CN¹²⁺ at a bond length of 0.8: from a local energy fitted at a few configurations to a proof

An electron moves around two fixed nuclei on the z axis: A, of charge 7, at z = −0.4, and B, of charge 6, at z = 0.4. Its distances are a from A and b from B. E is the ground-state energy. In atomic units, without the constant Coulomb energy between A and B,
  H = −∇²/2 + V, with V = −7/a − 6/b.
A large variational calculation gives E ≈ −32.1574 (computed), and the continuum starts at 0. The task is to prove a lower bound without a basis set.

The configurations are |a − b| ≤ 0.8 ≤ a + b. Let c = (a² + b² − 0.64)/(2ab), the cosine of the angle between the directions to A and B. The lowest state is unique and has no nodes, so it is a function of a and b. With Δ = ∇²,
  |∇a|² = 1, |∇b|² = 1, ∇a·∇b = c, Δa = 2/a, Δb = 2/b.

The local energy of φ = exp(−S) is
  W = Hφ/φ = V + ΔS/2 − |∇S|²/2.
For any state ψ of this form, integration by parts gives ⟨ψ|H − W|ψ⟩ = ∫|∇ψ − ψ∇φ/φ|²/2 ≥ 0, so E ≥ inf W (Barta's inequality). Here S must be finite inside the region. It may have cusps, but no kink across a surface, which would add a delta function to W. It is easy to choose the coefficients that maximize the lowest W on a sample of configurations, but that proves nothing, since the optimum tends to push W down wherever it is not sampled. So minimize W numerically to find a counterexample, a simple configuration where W is lower, add it to the sample, and optimize again. The coefficients are rounded one at a time, optimizing the rest again. Rounding can lower W a little. The final bound is a round number just below inf W, and its gap to E comes from the printed numbers. Where W can diverge, the constraint is that its leading coefficient is not negative. Limits are for ε → 0⁺.

Take S = αa + βb + γ(a − b)⁴ + δ(a − b)⁶ + η(a − b)³, for which
  ∂S/∂a = α + 4γ(a − b)³ + 6δ(a − b)⁵ + 3η(a − b)²,
  ∂S/∂b = β − 4γ(a − b)³ − 6δ(a − b)⁵ − 3η(a − b)²,
  ΔS = 2α/a + 8γ(a − b)³/a + 12δ(a − b)⁵/a + 6η(a − b)²/a + 2β/b − 8γ(a − b)³/b − 12δ(a − b)⁵/b − 6η(a − b)²/b + 24γ(a − b)² + 60δ(a − b)⁴ + 12η(a − b) − 24γc(a − b)² − 60δc(a − b)⁴ − 12ηc(a − b).
The last three terms of S were picked by scanning about 30 simple ones, with constants sized from the variational wave function. That scan already optimized S over all configurations, and proved E ≥ −35.6 with
  S = 5.2a + 2.5b − 3.24(a − b)⁴ + 2(a − b)⁶ − 0.46(a − b)³.
Here the coefficients are found again from a sample, and the known optimum's gap to E sets how finely to round, and when to stop.

Begin with a sample of typical configurations, drawn at random from the variational wave function and moved to the nearest points of a coarse grid:
  a = 0.7, b = 0.2 (on the side of B): W ≈ −40 + 1.43α + 5β + 2.39γ + 1.94δ + 1.5η − (0.707α − 0.278β + 0.492γ + 0.185δ + 0.739η)² − (0.65β − 0.325γ − 0.122δ − 0.488η)²
  a = 0.25, b = 0.75 (on the side of A): W ≈ −36 + 4α + 1.33β + 1.79γ + 1.45δ − 1.12η − (0.707α − 0.0283β − 0.368γ − 0.138δ + 0.552η)² − (0.707β + 0.353γ + 0.132δ − 0.53η)²
  a = 0.11, b = 0.89 (on the side of A): W ≈ −70.4 + 9.09α + 1.12β − 13.9γ − 12δ + 13.8η − (0.707α + 0.593β − 0.217γ − 0.198δ + 0.208η)² − (0.385β + 0.731γ + 0.667δ − 0.703η)²
  a = 0.35, b = 0.85 (on the side of A): W ≈ −27.1 + 2.86α + 1.18β + 1.13γ + 0.914δ − 0.706η − (0.707α + 0.244β − 0.232γ − 0.0869δ + 0.348η)² − (0.664β + 0.332γ + 0.124δ − 0.498η)²
  a = 0.21, b = 0.99 (on the side of A): W ≈ −39.4 + 4.76α + 1.01β − 6.57γ − 5.66δ + 6.49η − (0.707α + 0.653β − 0.102γ − 0.0931δ + 0.0981η)² − (0.27β + 0.513γ + 0.468δ − 0.494η)²
  a = 0.07, b = 0.77 (on the side of A): W ≈ −107.8 + 14.29α + 1.299β − 9.636γ − 3.074δ + 13.25η − (0.7071α − 0.2768β − 1.35γ − 0.9922δ + 1.446η)² − (0.6507β + 0.8927γ + 0.6562δ − 0.9565η)²

Round 1. The best coefficients for the sample are about η = 0.4, δ = 1.3, γ = −1.7, β = 2.16 and α = 5.4, and the lowest W in it is then −33.5.
A counterexample is a = 0.8 + ε, b = ε (at B), where
  εW → β − 2.048γ − 1.96608δ − 1.92η − 6.
With these coefficients that is −3.7, so W → −∞. Add it to the sample.

Round 2. The best coefficients for the sample are about η = −0.45, δ = 2.1, γ = −3.34, β = 2.45 and α = 5.16, and the lowest W in it is then −33.9.
A counterexample is a = 0.1, b = 0.7 (between A and B, on the side of A), where
  W ≈ −78.57 + 10α + 1.429β + 1.234γ + 3.777δ + 2.057η − (0.7071α − 0.7071β − 1.222γ − 0.6598δ + 1.527η)².
With these coefficients that is −36.0. Add it to the sample.

Round 3. The best coefficients for the sample are about η = −0.54, δ = 1.6, γ = −2.85, β = 2.28 and α = 5.4, and the lowest W in it is then −34.4.
A counterexample is a = 0.75, b = 0.05 (between A and B, on the side of B), where
  W ≈ −129.3 + 1.333α + 20β − 13.85γ − 4.418δ − 19.04η − (0.7071α − 0.7071β + 1.94γ + 1.426δ + 2.079η)².
With these coefficients that is −38.5. Add it to the sample.

Round 4. The best coefficients for the sample are about η = −0.56, δ = 2.1, γ = −3.31, β = 2.3 and α = 5.43, and the lowest W in it is then −34.5.
A counterexample is a = 0.7, b = 0.1 (between A and B, on the side of B), where
  W ≈ −70 + 1.429α + 10β + 1.234γ + 3.777δ − 2.057η − (0.7071α − 0.7071β + 1.222γ + 0.6598δ + 1.527η)².
With these coefficients that is −35.9. Add it to the sample.

Round 5. The best coefficients for the sample are about η = −0.56, δ = 2.7, γ = −3.86, β = 2.4 and α = 5.36, and the lowest W in it is then −34.7.
A counterexample is a = ε, b = 0.8 + ε (at A), where
  εW → α − 2.048γ − 1.96608δ + 1.92η − 7.
With these coefficients that is −0.12, so W → −∞. Add it to the sample.

Round 6. The best coefficients for the sample are about η = −0.52, δ = 2.4, γ = −3.6, β = 2.44 and α = 5.35, and the lowest W in it is then −34.7.
A counterexample is a = 0.03, b = 0.83 (on the axis, on the side of A), where
  W ≈ −240.56 + 33.333α + 1.2048β − 65.799γ − 63.167δ + 61.687η − (0.70711α + 0.70711β)².
With these coefficients that is −36.4. Add it to the sample.

Round 7. The best coefficients for the sample are about η = −0.5, δ = 2.3, γ = −3.5, β = 2.43 and α = 5.38, and the lowest W in it is then −34.7.
A counterexample is a = 0.9, b = 0.1 (on the axis, on the side of B), where
  W ≈ −67.78 + 1.111α + 10β − 18.2γ − 17.48δ − 17.07η − (0.7071α + 0.7071β)².
With these coefficients that is −35.9. Add it to the sample.

Round 8. The best coefficients for the sample are about η = −0.53, δ = 2.4, γ = −3.63, β = 2.45 and α = 5.37, and the lowest W in it is then −34.8.
A counterexample is a = 0.1, b = 0.9 (on the axis, on the side of A), where
  W ≈ −76.67 + 10α + 1.111β − 18.2γ − 17.48δ + 17.07η − (0.7071α + 0.7071β)².
With these coefficients that is −35.7. Add it to the sample.

Round 9. The best coefficients for the sample are about η = −0.49, δ = 2.1, γ = −3.37, β = 2.49 and α = 5.37, and the lowest W in it is then −34.8.
A counterexample is a = 0.3, b = 0.9 (on the side of A), where
  W ≈ −30 + 3.33α + 1.11β + 0.32γ + 0.979δ + 0.533η − (0.707α + 0.34β − 0.317γ − 0.171δ + 0.396η)² − (0.62β + 0.535γ + 0.289δ − 0.669η)².
With these coefficients that is −35.7. Add it to the sample.

Round 10. The best coefficients for the sample are about η = −0.42, δ = 1.8, γ = −3.05, β = 2.56 and α = 5.17, and the lowest W in it is then −35.1.
A counterexample is a = 0.78, b = 0.13 (on the side of B), where
  W ≈ −55.1 + 1.28α + 7.69β − 1.6γ + 1.28δ − 3.94η − (0.707α − 0.0513β + 0.833γ + 0.528δ + 0.961η)² − (0.705β − 0.775γ − 0.491δ − 0.894η)².
With these coefficients that is −35.7. Add it to the sample.

Round 11. The best coefficients for the sample are about η = −0.43, δ = 2.1, γ = −3.33, β = 2.54 and α = 5.2, and the lowest W in it is then −35.3.
A counterexample is a = 0.16, b = 0.77 (on the side of A), where
  W ≈ −51.54 + 6.25α + 1.299β + 0.3594γ + 2.007δ + 1.548η − (0.7071α − 0.0617β − 0.698γ − 0.3896δ + 0.8582η)² − (0.7044β + 0.6396γ + 0.357δ − 0.7863η)².
With these coefficients that is −35.6. Add it to the sample.

Round 12. The best coefficients for the sample are about η = −0.52, δ = 2.3, γ = −3.51, β = 2.36 and α = 5.35, and the lowest W in it is then −35.5.
No configuration is much lower now. With S = 5.35a + 2.36b − 3.51(a − b)⁴ + 2.3(a − b)⁶ − 0.52(a − b)³, the inequality W ≥ −35.7, with its denominators cleared, was verified rigorously for all configurations by Bernstein subdivision. That proves E ≥ −35.7, which leaves a gap of 3.5 to the computed E. This bound is worse than the −35.6 that the scan had already proved. Without rounding, the lowest W in the sample could reach −35.4 (computed). So no coefficients can give more than about that, and the rest of the gap needs more terms.